Sums of squares for the gap of a 5-state chain with a matrix-product ground state

On an infinite chain with the states |0⟩, |1⟩, |2⟩, |3⟩, |4⟩, Ω has amplitudes ⋯A(s₁)A(s₂)⋯, where
A(0) = [[1,0,0], [0,1,0], [0,0,3]]
A(1) = [[0,0,3], [1,0,0], [0,−2,0]]
A(2) = [[0,2,0], [0,0,−1], [−2,0,0]]
A(3) = [[0,0,2], [3,0,0], [0,2,0]]
A(4) = [[0,2,0], [0,0,1], [1,0,0]]
In H = Σhᵢ, each h projects 2 adjacent sites on the kernel of their density matrix in Ω. Bound the bulk gap Δ.

All bounds are rounded outwards (lower ones down, upper ones up). The percentage width comes from the printed bounds.

The entries of A(s₁)A(s₂) give the 2-site states that occur in Ω:
(1,1): |00⟩ − 6|12⟩ + 3|14⟩ + 2|21⟩ + 6|23⟩ − 4|32⟩ + 2|34⟩ + 2|41⟩ + 6|43⟩
(1,2): 2|02⟩ + 2|04⟩ − 6|11⟩ + 6|13⟩ + 2|20⟩ − 4|31⟩ + 4|33⟩ + 2|40⟩
(1,3): 3|01⟩ + 2|03⟩ + 9|10⟩ − 2|22⟩ + 2|24⟩ + 6|30⟩ − 2|42⟩ + 2|44⟩
(2,1): |01⟩ + 3|03⟩ + |10⟩ + 2|22⟩ − |24⟩ + 3|30⟩ − 2|42⟩ + |44⟩
(2,2): |00⟩ + 2|12⟩ + 2|14⟩ + 2|21⟩ − 2|23⟩ + 6|32⟩ + 6|34⟩ − 2|41⟩ + 2|43⟩
(2,3): −|02⟩ + |04⟩ + 3|11⟩ + 2|13⟩ − 3|20⟩ + 9|31⟩ + 6|33⟩ + 3|40⟩
(3,1): −6|02⟩ + 3|04⟩ − 2|11⟩ − 6|13⟩ − 2|20⟩ + 2|31⟩ + 6|33⟩ + |40⟩
(3,2): −6|01⟩ + 6|03⟩ − 2|10⟩ − 4|22⟩ − 4|24⟩ + 2|30⟩ + 2|42⟩ + 2|44⟩
(3,3): 9|00⟩ + 2|12⟩ − 2|14⟩ − 6|21⟩ − 4|23⟩ − 2|32⟩ + 2|34⟩ + 3|41⟩ + 2|43⟩
They span 9 of 25 dimensions. Products of length 2 span all 3×3 matrices and 3 sites have exactly 9 zero-energy states. So on any longer stretch those differ only by their end indices, and Ω is the infinite chain's only one. The range of h, split into the parts P that it does not mix, is the orthogonal complement, spanned by these vectors:
P₁: |12⟩ − |21⟩ + 2|23⟩ + |34⟩ − |43⟩; 2|12⟩ + |21⟩ + |23⟩ + 2|41⟩; |12⟩ + |21⟩ − |23⟩ − 2|32⟩ − 2|41⟩ + |43⟩; 2|00⟩ − |12⟩ + 2|21⟩ − 2|43⟩; 2|14⟩ + |21⟩ − |23⟩ − |32⟩ + |34⟩ + 2|41⟩ − 2|43⟩; 2|12⟩ + 4|14⟩ − |21⟩ − 2|34⟩ + |43⟩
P₂: |01⟩ − |10⟩ − |22⟩ + |30⟩ − |44⟩; 2|03⟩ + 2|24⟩ − |30⟩ − |44⟩; 2|01⟩ − |22⟩ − 2|24⟩ − |30⟩ + |44⟩; |01⟩ − |10⟩ + |24⟩ + |42⟩ + 3|44⟩; |01⟩ + |03⟩ + |10⟩ + |22⟩ − |24⟩ + 3|42⟩ − 2|44⟩
P₃: 2|02⟩ + |04⟩ − |11⟩ − |13⟩ + |31⟩ − |40⟩; 3|04⟩ + |11⟩ + |20⟩ − |33⟩ + |40⟩; 2|02⟩ + |04⟩ + 2|11⟩ − |13⟩ + |20⟩ − |31⟩ + 2|33⟩ − |40⟩; |04⟩ + |11⟩ + |13⟩ − 2|20⟩ − |31⟩ + |33⟩ − 3|40⟩; |02⟩ − |13⟩ − 2|20⟩ − |31⟩ − |33⟩ + 4|40⟩

The transfer map E(X) = ΣA(s)XA(s)ᵀ is [[1,8,13], [10,1,2], [5,8,9]] on X₁₁,X₂₂,X₃₃ and [[1,0,9], [4,3,3], [−2,−2,3]] on X₁₂,X₂₃,X₃₁ (likewise transposed). From (x + 4)(x² − 15x − 82)(x³ − 7x² + 39x + 3)² = 0 its top eigenvalue is λ = (15 + √553)/2, with left eigenvector L = diag(1, 1.086, 1.479) and right R = diag(1, 0.6572, 1). The next in modulus is 6.288e^(±0.31πi), so the correlation length is 0.893.

One site has density matrix [[0.244,0,0,0,0], [0,0.227,0,0.0873,0], [0,0,0.157,0,−0.0230], [0,0.0873,0,0.287,0], [0,0,−0.0230,0,0.0845]], whose diagonal entries add up to 1 before rounding. A single mode Σₓe^(ikx)(Oₓ − ⟨O⟩)Ω is orthogonal to Ω, so Δ is at most its energy f/S, where f and S are the Fourier sums over all x of ⟨O₀†HOₓ⟩ and of the connected Cₓ = ⟨O₀†Oₓ⟩. Cₓ and S come from unrounded values. The 9 best distinct bounds from the |s⟩⟨t|, with k the best multiple of π/2 or π/3 for each O:
O | ⟨O⟩ | C₀, C₁, C₂ | f | k | S | Δ ≤
|0⟩⟨3| | 0 | 0.287, 0.0282, 0.0222 | 0.3850 − 0.03396 cos k | 0 | 0.4022 | 0.873
|1⟩⟨0| | 0 | 0.244, 0.0336, −0.00299 | 0.217 − 0.00492 cos k | π/3 | 0.305 | 0.704
|1⟩⟨1| | 0.227 | 0.176, −0.0184, 0.00601 | 0.1975 − 0.01226 cos k | π | 0.2292 | 0.916
|1⟩⟨2| | 0 | 0.157, −0.0227, −0.0138 | 0.1557 − 0.04791 cos k | π/2 | 0.1849 | 0.843
|1⟩⟨4| | 0 | 0.0845, −0.00484, 0.00379 | 0.0811 − 0.0123 cos k | 0 | 0.0801 | 0.859
|2⟩⟨4| | −0.0230 | 0.0839, −0.00864, 0.00789 | 0.09626 + 0.004195 cos k | π | 0.1255 | 0.734
|3⟩⟨0| | 0 | 0.244, 0.0282, 0.0222 | 0.2476 − 0.05107 cos k | 0 | 0.3593 | 0.547
|3⟩⟨2| | 0 | 0.157, −0.0175, −0.0122 | 0.120 − 0.0107 cos k | π/2 | 0.181 | 0.663
|3⟩⟨4| | 0 | 0.0845, 0.0224, 0.00739 | 0.0739 + 0.00132 cos k | 0 | 0.144 | 0.523
Optimizing a plane wave of one tensor B that replaces the A's on 1, 2, 3 sites (36, 180, 900 parameters, 5 s) gives Δ ≤ 0.162, 0.125, 0.122 at k = π/6, 7π/48, 7π/48.

Lower bounds. Let εₘ be the least nonzero level of m consecutive terms with open ends. Terms more than 1 apart commute, so their products are ≥ 0, and ‖h‖ ≤ 1. Squaring the block and adding its translates, as Knabe did, then gives Δ ≥ (mεₘ − 1)/(m − 1), which no length below makes positive. More flexibly, a semidefinite program makes Σᵢⱼhᵢhⱼ/(m − |i − j|) − γΣhᵢ/m + Y⊗1 − 1⊗Y ≥ 0 on the block, where Y acts on the excited states of m − 1 terms, within each class of strings that they connect. Over all translates Y cancels and only distant products are missing, so H² ≥ γH and Δ ≥ γ.
m | largest matrix | εₘ ≥ | unknowns in Y | γ | seconds
2 | 42 | 0.0767 | 51 | fails (≈ −0.61) | 0.04
3 | 209 | 0.0798 | 2301 | 0.0593 | 5

What mattered at m = 3. Each version of that inequality is limited by a worst block state (uncertified), whose products at distance 0, 1, … add up to about the best γ, in units of its energy. With Y = 0 it has 3, 52, 45% of its energy on successive terms, whereas Y forces equal shares.
version | % of its energy in the leading parts of h | products by distance | γ
Y = 0 | P₁: 57, P₂: 28, P₃: 15 | 1.000, −1.360, 0.041 | none
no products beyond distance 1 | P₁: 39, P₂: 32, P₃: 29 | 1.000, −1.347 | none
full | P₁: 37, P₃: 35, P₂: 28 | 1.0000, −1.0565, 0.1158 | 0.0593
The best trial state puts 35, 28, 37% of its energy in P₁, P₂, P₃.

So 0.0593 ≤ Δ ≤ 0.122, a width of 51% of the upper bound. A ring of 6 sites has gap 0.122 (uncertified).